A spin-6 Bose gas with collision energies 9, 0, 4, 0, 6, 1, 4: bounds for all particle numbers

N bosons of spin f = 6 share one spatial mode, so each has 13 states. With n_F the number of pairs of total spin F = 0, 2, 4, 6, 8, 10, 12,
H = 9 n₀ + 4 n₄ + 6 n₈ + n₁₀ + 4 n₁₂.
Bound the ground-state energy E_N for every N, and the energy per pair e = lim 2E_N/N².

Bounds are rounded outwards (lower ones down, upper ones up), and the certificate's constant and x_F terms down. Pair fractions are rounded to sum to 1.

The energy per pair is linear in the fractions x_F of pairs with each F, and any condensate bounds it from above. In one Zeeman state the x_F are squared Clebsch–Gordan coefficients, and the energies are about 4 for |6⟩, 2.565 for |5⟩, 3.922 for |4⟩, 2.721 for |3⟩, 3.191 for |2⟩, 2.702 for |1⟩ and 3.307 for |0⟩. The lowest has x = (0, 0, 0, 0, 0, 11/23, 12/23). Among all superpositions of two Zeeman states, the following have the two lowest interior minima. The state √p |5⟩ + √(1 − p) |0⟩ has at most (59/23) p² + 3.3072 (1 − p)² + 1.5331 p(1 − p), which is at most 1.820 at p = 0.585. The state √p |4⟩ + √(1 − p) |−2⟩ has at most 3.9216 p² + 3.1911 (1 − p)² + 1.9060 p(1 − p), which is at most 2.230 at p = 0.43. Varying all 13 amplitudes gives e ≤ 1.759, with x ≈ (0.0769, 0, 0, 0.3746, 0, 0.3760, 0.1725).

For k = 1, …, 12, the rank-k multipole's square, N + 2 Σ R_k(F) n_F with the 6j symbol R_k(F) = 13{6 6 F; 6 6 k}, isn't negative. So G_k = Σ R_k(F) x_F ≥ −1/(N − 1), which tends to 0. Minimizing over the x_F under such conditions bounds e from below. Start from e ≥ 0 at x₂ = 1, and each time impose the violated one that gains most. Only the closest runners-up are named, and bounds come from the unrounded minima.
1. G₈ = (49742 x₀ − 23902 x₂ + 17461 x₄ − 16485 x₆ + 18657 x₈ + 6193 x₁₀ + 121 x₁₂)/49742 is −37/77 there. Imposing G₈ ≥ 0 gives e ≥ 0.726, at x₆ ≈ 0.273 and x₁₀ ≈ 0.727. In its place, G₁ (which was −0.93) would give 0.617, G₅ (which was −0.11) would give 0.248 and G₃ (which was −0.60) would give no gain.
2. G₃ = (−308 x₀ − 184 x₂ + 19 x₄ + 140 x₆ + 58 x₈ − 132 x₁₀ + 121 x₁₂)/308 is −0.187 there. Imposing G₃ ≥ 0 gives e ≥ 1.231, at x₄ ≈ 0.202, x₆ ≈ 0.373 and x₁₀ ≈ 0.425. In its place, G₂ (which was −0.30) would give 1.056 and G₄ (which was −0.097) would give 0.771.
3. G₄ = (47124 x₀ + 17136 x₂ − 17297 x₄ − 12600 x₆ + 16542 x₈ − 1584 x₁₀ + 9801 x₁₂)/47124 is −0.188 there. Imposing G₄ ≥ 0 gives e ≥ 1.740, at x₀ = 1/6, x₆ = 121/204 and x₁₀ = 49/204. In its place, G₂ (which was −0.13) would give 1.479.
4. G₁ = (−42 x₀ − 39 x₂ − 32 x₄ − 21 x₆ − 6 x₈ + 13 x₁₀ + 36 x₁₂)/42 is −7/18 there. Imposing G₁ ≥ 0 gives e ≥ 1.758, at x₀ ≈ 0.077, x₆ ≈ 0.375, x₁₀ ≈ 0.376 and x₁₂ ≈ 0.172. In its place, G₅ (which was −0.19) would give 1.758.
All 12 now hold. As Σ x_F = 1,
9 x₀ + 4 x₄ + 6 x₈ + x₁₀ + 4 x₁₂ ≥ 1.7582 + 4.435 G₈ + 2.659 G₃ + 5.512 G₄ + 0.04652 G₁ + 2.5795 x₄ + 0.1493 x₈,
so for every N, 1.7582 N(N − 1) − 12.65252 N ≤ 2E_N ≤ 1.759 N(N − 1). This certificate is rounded.

Before rounding, the two sides agree within 10⁻⁵, so no condensate beats the best one found by more than that, while the mean over all pair states is 268/91. Unrounded, the best condensate has, for k ≤ 8, G₁ ≈ 0, G₂ ≈ 0, G₃ ≈ 0, G₄ ≈ 0, G₅ ≈ 0, G₆ ≈ 0.37, G₇ ≈ 0, G₈ ≈ 0.

At finite N, the bounds on E_N are:
N | ≥ (same certificate) | ≥ (linear program at this N) | ≤ (diagonalization) | ≤ (condensate)
4 | −14.8 | 1.2 | 5.1 | 10.6
5 | −14.1 | 3.0 | 11.4 | 17.6
6 | −11.6 | 5.7 | 18.4 | 26.4
8 | −1.4 | 14.0 | 39.6 | 49.3
9 | 6.3 | 20.0 | 52.6 | 63.4